The equation of state of the t–J model on the chain with third-neighbour bonds

Spin-½ electrons move on an infinite one-dimensional lattice, and the operators c are projected so that no site is doubly occupied. The bonds are of two types:
  α (first neighbours): j–(j+1), with t = 1, J = 1
  β (third neighbours): j–(j+3), with t = −0.3, J = 0.09
Each site has four bonds.

  H = Σ_bonds [−t T_ij + J(S_i·S_j − (1/4) n_i n_j)],

with T_ij = Σ_σ (c†_iσ c_jσ + h.c.), n_i = n_i↑ + n_i↓ and S_i the spin at i. Let e(n) be the ground-state energy per site at n electrons per site. What do bounds on it prove about the chemical potential, the charge gap at n = 1/2 and phase separation?

Bounds are rounded outwards (lower ones down, upper ones up), and the lines' intercepts down. Percentages come from the printed numbers.

Lower bounds come from Anderson's argument. In a symmetry-averaged state equivalent terms have equal means, so one cell of H − μ Σ n_i has the same mean as any cluster operator h with the same total coefficient for each type of term. That mean is at least the lowest level of h over all particle numbers. The coefficients are optimized on the sites 0 1 2 3 4, and then on 0 1 2 3 4 5 6 7 8 9, there with T_ij and S_i·S_j allowed on further pairs, in 10 s a point. Upper bounds are from matrix-product states of bond dimension up to 56. The gap between the two is given relative to the energy that the upper bound gains over uncorrelated sites, filled at random.

At n = 1/2, with sites numbered from 1 as listed, the coefficients on five sites, at μ = −0.74, round to
  h = −0.46(T_12 + T_45)/2 − 0.54(T_23 + T_34)/2 + 0.3(T_14 + T_25)/2 + 0.06(S_1·S_2 + S_4·S_5)/2 + 0.94(S_2·S_3 + S_3·S_4)/2 + 0.09(S_1·S_4 + S_2·S_5)/2 − 0.19(n_1 n_2 + n_4 n_5)/2 − 0.06(n_2 n_3 + n_3 n_4)/2 − 0.0225(n_1 n_4 + n_2 n_5)/2 + 0.15(n_1 + n_5)/2 + 0.37(n_2 + n_4)/2 + 0.22 n_3.
With 0, 1, 2, … electrons the lowest levels are about 0.00, −0.25, −0.440, −0.439, −0.410, −0.05. The proved minimum gives e ≥ −0.4396 − 0.74 × 0.5 = −0.8096. A separate certificate, not shown, has less rounded coefficients, and its own minimum over all particle numbers gives −0.8094.

The table's other lower bounds, including all those on 10 sites, come from separate certificates that are not shown. Unless stated otherwise, what follows uses the better lower bound in each row. Each certificate holds at every density, as a line of slope μ below e(n).
n | lower bound, 5 sites | lower bound, 10 sites | upper bound | uncorrelated sites | gap | the better bound's line
1/5 | −0.3682 | −0.3635 | −0.3533 | −0.0109 | 3.0% | −0.0361 − 1.637n
1/4 | −0.4602 | −0.4443 | −0.4333 | −0.0170 | 2.6% | −0.0463 − 1.592n
1/3 | −0.6136 | −0.5717 | −0.5572 | −0.0303 | 2.8% | −0.0857 − 1.458n
2/5 | −0.7215 | −0.6651 | −0.6482 | −0.0436 | 2.8% | −0.1495 − 1.289n
1/2 | −0.8094 | −0.7629 | −0.7435 | −0.0681 | 2.9% | −0.4064 − 0.713n
3/5 | −0.8735 | −0.8178 | −0.8032 | −0.0981 | 2.1% | −0.543 − 0.458n
2/3 | −0.9052 | −0.8473 | −0.8351 | −0.1211 | 1.7% | −0.558 − 0.434n
3/4 | −0.9364 | −0.8700 | −0.8543 | −0.1533 | 2.2% | −0.7905 − 0.106n
4/5 | −0.9509 | −0.8712 | −0.8509 | −0.1744 | 3.0% | −0.976 + 0.131n
Exactly, e(0) = 0.

Since e is convex, its slopes on either side of n lie between those of any chords to a lower and a higher density. The best chords give:
  n = 1/5: μ ≥ (−0.3635 − 0)/0.2 ≥ −1.82 and μ ≤ (−0.5572 + 0.3635)/(2/15) ≤ −1.45
  n = 1/4: μ ≥ (−0.4443 − 0)/0.25 ≥ −1.78 and μ ≤ (−0.6482 + 0.4443)/0.15 ≤ −1.35
  n = 1/3: μ ≥ (−0.5717 + 0.3533)/(2/15) ≥ −1.64 and μ ≤ (−0.6482 + 0.5717)/(1/15) ≤ −1.14
  n = 2/5: μ ≥ (−0.6651 + 0.4333)/0.15 ≥ −1.55 and μ ≤ (−0.7435 + 0.6651)/0.1 ≤ −0.78
  n = 1/2: μ ≥ (−0.7629 + 0.6482)/0.1 ≥ −1.15 and μ ≤ (−0.8351 + 0.7629)/(1/6) ≤ −0.43
  n = 3/5: μ ≥ (−0.8178 + 0.7435)/0.1 ≥ −0.75 and μ ≤ (−0.8351 + 0.8178)/(1/15) ≤ −0.25
  n = 2/3: μ ≥ (−0.8473 + 0.7435)/(1/6) ≥ −0.63 and μ ≤ (−0.8543 + 0.8473)/(1/12) ≤ −0.08
  n = 3/4: μ ≥ (−0.8700 + 0.8351)/(1/12) ≥ −0.42 and μ ≤ (−0.8509 + 0.8700)/0.05 ≤ 0.39
  n = 4/5: μ ≥ (−0.8712 + 0.8351)/(2/15) ≥ −0.28
The charge gap at n = 1/2, the jump of the slope, is at most −0.43 + 1.15 = 0.72. Chords cannot show that it is positive.

If two densities coexist, e is linear between them. That rules out these pairs, and any that enclose them:
  0 and 1/3: mixed with weights 2/5 and 3/5, they have energy at least −0.3431, but e(1/5) ≤ −0.3533;
  1/3 and 1/2: mixed with weights 3/5 and 2/5, they have energy at least −0.64818, but e(2/5) ≤ −0.6482;
  2/5 and 3/5: mixed with weights 1/2 and 1/2, they have energy at least −0.7415, but e(1/2) ≤ −0.7435;
  1/2 and 3/4: mixed with weights 1/3 and 2/3, they have energy at least −0.8343, but e(2/3) ≤ −0.8351.

At a given μ the density minimizes e − μn. A line a + sn and a trial value Φ of e − μn then require a + (s − μ)n ≤ Φ.
  At μ = −1.3 the state with n = 2/5 reaches −0.1282, so n ≥ (−0.1282 + 0.0463)/(−1.592 + 1.3) ≥ 0.28 and n ≤ (−0.1282 + 0.4064)/(−0.713 + 1.3) ≤ 0.48.
  At μ = −0.9 the state with n = 1/2 reaches −0.2935, so n ≥ (−0.2935 + 0.0857)/(−1.458 + 0.9) ≥ 0.37 and n ≤ (−0.2935 + 0.5430)/(−0.458 + 0.9) ≤ 0.57.
  At μ = −0.6 the state with n = 1/2 reaches −0.4435, so n ≥ (−0.4435 + 0.1495)/(−1.289 + 0.6) ≥ 0.42 and n ≤ (−0.4435 + 0.5580)/(−0.434 + 0.6) ≤ 0.69.
  At μ = −0.2 the state with n = 3/4 reaches −0.7043, so n ≥ (−0.7043 + 0.5580)/(−0.434 + 0.2) ≥ 0.62 and n ≤ (−0.7043 + 0.9760)/(0.131 + 0.2) ≤ 0.83.